16 free fermions in a polyomino of 16 squares

· A B C D
· E F G ·
H I J K L
M N O P ·

A to P are unit squares. Spinless fermions fill the lowest 16 levels λₙ of the continuum −∇² in their union, which has hard walls. Bound each level and the total energy. How sharp is Yang's inequality?

Bounds are rounded outwards (lower ones down, upper ones up). Gaps and percentages come from the printed bounds.

With area 16, the Li–Yau bound on the sum is 2π×16²/16 ≥ 100.5. Cutting the region into rectangles, and freeing each side that isn't entirely wall, lowers every level. A rectangle's levels are π² times the sum of (half-waves/length)² along x and y:

piece | size | hard on | levels/π²
ABCEFGIJKNOP | 3×4 | bottom, top | 0 + (1/4)² = 1/16; (1/3)² + (1/4)² = 25/144; 0 + (1/2)² = 1/4; (1/3)² + (1/2)² = 13/36; (2/3)² + (1/4)² = 73/144; 0 + (3/4)² = 9/16; (1/3)² + (3/4)² = 97/144; (2/3)² + (1/2)² = 25/36; 0 + 1 = 1; (2/3)² + (3/4)² = 145/144; 1 + (1/4)² = 17/16; (1/3)² + 1 = 10/9; 1 + (1/2)² = 5/4; too high: (2/3)² + 1 = 13/9
D, L | 1×1 | right, bottom, top | (1/2)² + 1 = 5/4; too high: (3/2)² + 1 = 13/4
HM | 1×2 | left, bottom, top | (1/2)² + (1/2)² = 1/2; (1/2)² + 1 = 5/4; too high: (1/2)² + (3/2)² = 5/2

Hard partitions raise every level:

piece | size | levels/π²
ABCEFGIJKNOP | 3×4 | (1/3)² + (1/4)² = 25/144; (1/3)² + (1/2)² = 13/36; (2/3)² + (1/4)² = 73/144; (1/3)² + (3/4)² = 97/144; (2/3)² + (1/2)² = 25/36; (2/3)² + (3/4)² = 145/144; 1 + (1/4)² = 17/16; (1/3)² + 1 = 10/9; 1 + (1/2)² = 5/4; (2/3)² + 1 = 13/9; 1 + (3/4)² = 25/16; (1/3)² + (5/4)² = 241/144; (4/3)² + (1/4)² = 265/144; 1 + 1 = 2; too high: (2/3)² + (5/4)² = 289/144
D, L | 1×1 | 1 + 1 = 2; too high: 1 + 2² = 5
HM | 1×2 | 1 + (1/2)² = 5/4; 1 + 1 = 2; too high: 1 + (3/2)² = 13/4

Crouzeix–Raviart levels μₙ on triangles of diameter at most h give 1/λₙ ≤ 1/μₙ + (0.1893h)² (Liu). This proves λ₁₈ ≥ 18.7, which lets the Lehmann–Goerisch method turn 17 piecewise polynomial Ritz functions into lower bounds. Level by level, there are four lower bounds and two upper ones:

n | ≥ cut | ≥ enclosing 5×4 box | ≥ Liu | ≥ Lehmann | ≤ Ritz | ≤ partitioned
1 | 0.61 | 1.01 | 1.52 | 1.52919 | 1.52920 | 1.72
2 | 1.71 | 2.19 | 3.20 | 3.22041 | 3.22042 | 3.57
3 | 2.46 | 2.86 | 3.97 | 4.00682 | 4.00684 | 5.01
4 | 3.56 | 4.04 | 5.55 | 5.59663 | 5.59664 | 6.65
5 | 4.93 | 4.16 | 6.53 | 6.57565 | 6.57567 | 6.86
6 | 5.00 | 5.94 | 7.05 | 7.13156 | 7.13159 | 9.94
7 | 5.55 | 6.02 | 8.89 | 9.00826 | 9.00831 | 10.49
8 | 6.64 | 6.93 | 9.77 | 9.89207 | 9.89212 | 10.97
9 | 6.85 | 7.13 | 10.76 | 10.85557 | 10.85563 | 12.34
10 | 9.86 | 8.78 | 11.06 | 11.21384 | 11.21391 | 12.34
11 | 9.93 | 9.10 | 11.78 | 11.93697 | 11.93705 | 14.26
12 | 10.48 | 10.26 | 13.47 | 13.65891 | 13.65904 | 15.43
13 | 10.96 | 10.48 | 13.95 | 14.14594 | 14.14605 | 16.52
14 | 12.33 | 11.44 | 14.76 | 15.00095 | 15.00115 | 18.17
15 | 12.33 | 11.86 | 15.92 | 16.15345 | 16.15413 | 19.74
16 | 12.33 | 12.33 | 16.49 | 16.73032 | 16.73129 | 19.74

Below, bracketing sums the cut and partitioned columns, and the finer Liu row and the last row sum theirs. The other rows are separate runs. Rows with a polynomial degree use Lehmann–Goerisch and Ritz, on meshes that are plain or graded towards the re-entrant corners. Liu's totals are compared with the last upper bound.

method | size | total ≥ | total ≤ | gap/upper | time
bracketing | 4 and 4 pieces | 115 | 184 | 38% | –
Liu, h = 0.50 | 364 edges | 132.7 | – | 15% | 50 ms
Liu, h = 0.13 | 6064 edges | 154.6 | – | 1.3% | 0.8 s
degree 2 | 109 functions | no bound, as Ritz value 17 is 19.57 | 164.0 | – | 7 ms
degree 3 | 259 functions | 153.2 | 157.4 | 2.7% | 30 ms
degree 3, graded | 667 functions | 155.2 | 157.0 | 1.1% | 50 ms
degree 5, graded | 3071 functions | 156.6565 | 156.6591 | 0.0017% | 0.2 s

In the plane, Yang's second inequality limits each level to three times the mean of those before it. For n = 2 to 16, the Ritz values make that at most 4.59, 7.13, 8.76, 10.8, 12.6, 14.1, 15.9, 17.7, 19.3, 20.8, 22.1, 23.7, 25.2, 26.6, 28.0. It comes closest at n = 2, where Lehmann's bound is 70% of the limit.